³³P in the d5/2–s1/2–d3/2 shell model with a quadrupole force

³³P is modelled as seven protons and ten neutrons outside an inert ¹⁶O core, in the finite basis of the orbits 0d5/2, 1s1/2 and 0d3/2 at ε = 0, 0.9 and 5.1 MeV. They interact only through the force −0.2 MeV·(r₁r₂/b²)² P₂(cos θ₁₂) between distinct nucleons, for oscillator orbitals of length b. Bound the ground-state energy E, the lowest of 6,457 levels.

Bounds are rounded outwards (lower ones down, upper ones up). Gaps come from the printed numbers, and each set of other percentages is rounded to sum to 100%, counting any unlisted rest.

Diagonal elements of the interaction V, in MeV:
d5/2–d5/2, J = 0…5: −0.56, −0.37, −0.06, 0.23, 0.28, −0.20
d5/2–s1/2, J = 2, 3: 0.08, −0.40 (T = 0) and −0.08, 0.40 (T = 1)
d5/2–d3/2, J = 1…4: −0.43, 0.15, 0.22, −0.20 (T = 0) and −0.35, −0.04, 0.40, −0.08 (T = 1)
s1/2–s1/2, J = 0, 1: 0, 0
s1/2–d3/2, J = 1, 2: −0.40, −0.08 (T = 0) and 0.40, 0.08 (T = 1)
d3/2–d3/2, J = 0…3: −0.49, −0.10, 0.29, −0.10
Between J = 0 pairs in d5/2, s1/2, d3/2, V ≈ [−0.56, −0.69, −0.17; −0.69, 0, −0.57; −0.17, −0.57, −0.49].

Average over all determinants of protons (d5/2)⁶ (s1/2)¹, neutrons (d5/2)⁶ (s1/2)² (d3/2)². Pair counts times means of the unrounded V, isospin 0 then 1, are 21·(−0.080) + 45·0.112 for d5/2–d5/2, 9·(−0.200) + 27·0.200 for d5/2–s1/2, 6·(−0.035) + 18·0.035 for d5/2–d3/2, 1·(−0.200) + 5·0.200 for s1/2–d3/2 and 1·0.163 for d3/2–d3/2, with a mean of 0 for the other 3 pairs. With Σε = 12.9, this centroid gives E ≤ 21.25.

H is the sum over 136 pairs of V + (ε₁ + ε₂)/16, whose lowest eigenvalues, with their (J, T), are at least −1.158 (0, 1), −1.125 (1, 0), −0.850 (3, 0) and −0.754 (2, 1). So E ≥ 136·(−1.158) ≥ −157.49. By Sasaki's bound one pair state holds at most (17 − 1)/2 = 8 pairs, so filling the multiplets gives E ≥ 24·(−1.158) + 24·(−1.125) + 56·(−0.850) + 32·(−0.754) ≥ −126.52.

Minimizing ⟨H⟩ over two-body density matrices that obey necessary conditions gives a lower bound. Coupled to good angular momentum, the matrix has 63 entries, with ⟨T²⟩ ≥ 15/4. D, Q and G require ⟨O†O⟩ ≥ 0 for O = aa, a†a† and a†a, and T1 and T2 require ⟨O†O + OO†⟩ ≥ 0 for a†a†a† and a†a†a, in blocks labelled by the rank and isospin of O. Where a row's optimum clearly violates a block not yet imposed, one is named. The last row gives up isospin averaging, to fix exactly Z = 7 valence protons.
conditions | blocks, largest size | E ≥ | gap | violated eigenvalue | time
D | 10, 5 | −157.37 | 11499% | G(1, 0): −20 | 30 ms
DQ | 20, 5 | 2.60 | 1111% | G(1, 0): −2.5 | 60 ms
DG | 22, 8 | 16.55 | 205% | Q(3, 0): −0.11 | 70 ms
DQG | 32, 8 | 18.52 | 77% | T1(1/2, 1/2): −0.053 | 90 ms
+T1 | 45, 22 | 18.74 | 63% | T2(3/2, 1/2): −0.024 | 0.3 s
+T2 | 60, 66 | 18.83 | 57% | – | 1 s
+sharp Z | 64, 130 | 19.59 | 7.8% | – | 15 s
From above, Hartree–Fock (0.2 s) gives 20.71 and diagonalization (6,457 states, 1 s) gives 19.71. So 19.59 ≤ E ≤ 19.71 MeV, with the lower bound from the +sharp Z row, whose own certificate isn't printed. Gaps to that upper bound are shares of 1.54 MeV, the trial state's gain below the centroid.

In the trial state, the DQG certificate's squares make up its gap of 1.19 MeV (G 74%, Q 16%, D 10%). Of its 12 G blocks, these matter most. Listed, from unrounded values, are the lowest eigenvalue at the DQ optimum, the MeV lost if the block is dropped, its squares' value in the trial state, and the main transitions in its leading square.
block | eigenvalue | loss | value | transitions
(1, 0) | −2.50 | 2.1 | 0.24 | 40% d5/2→d5/2, 34% d3/2→d3/2, 25% d3/2→d5/2
(2, 0) | −2.50 | 1.0 | 0.29 | 63% d3/2→d5/2, 11% d5/2→d5/2, 10% d3/2→s1/2
(3, 0) | −2.50 | 0.093 | 0.22 | 59% s1/2→d5/2, 14% d3/2→d5/2, 14% d5/2→d5/2
(1, 1) | −0.50 | 0.035 | 0.12 | 81% d3/2→d5/2, 13% s1/2→s1/2
(4, 0) | −0.95 | 0.0067 | 0.004 | 94% d3/2→d5/2, 6% d5/2→d5/2

The orbits' occupations (uncertified), and the number of pairs in the fullest J = 0 isotriplet, with I the total spin:
optimum | d5/2 | s1/2 | d3/2 | pairs | ⟨I²⟩
DQ | 11.00 | 2.00 | 4.00 | 21.40 | −126.3
DQG | 11.46 | 3.56 | 1.98 | 2.87 | 0.1
+T1 | 11.55 | 3.44 | 2.01 | 2.99 | 0.04
+T2 | 11.55 | 3.44 | 2.02 | 2.93 | 0.2
Hartree–Fock | 11.78 | 3.14 | 2.08 | 2.89 | 5.6
diagonalization | 11.74 | 3.07 | 2.19 | 2.87 | 0.8
The +T2 optimum is still no state, as an odd number of nucleons has ⟨I²⟩ ≥ 3/4.

With ⟨H⟩ ≤ 19.71 added, the last rung proves that the lowest state has, on average, 11.31 to 11.88 nucleons in d5/2, 2.91 to 3.36 in s1/2 and 2.09 to 2.50 in d3/2. So d5/2 holds at least 0.12 fewer than the 12 of simple filling.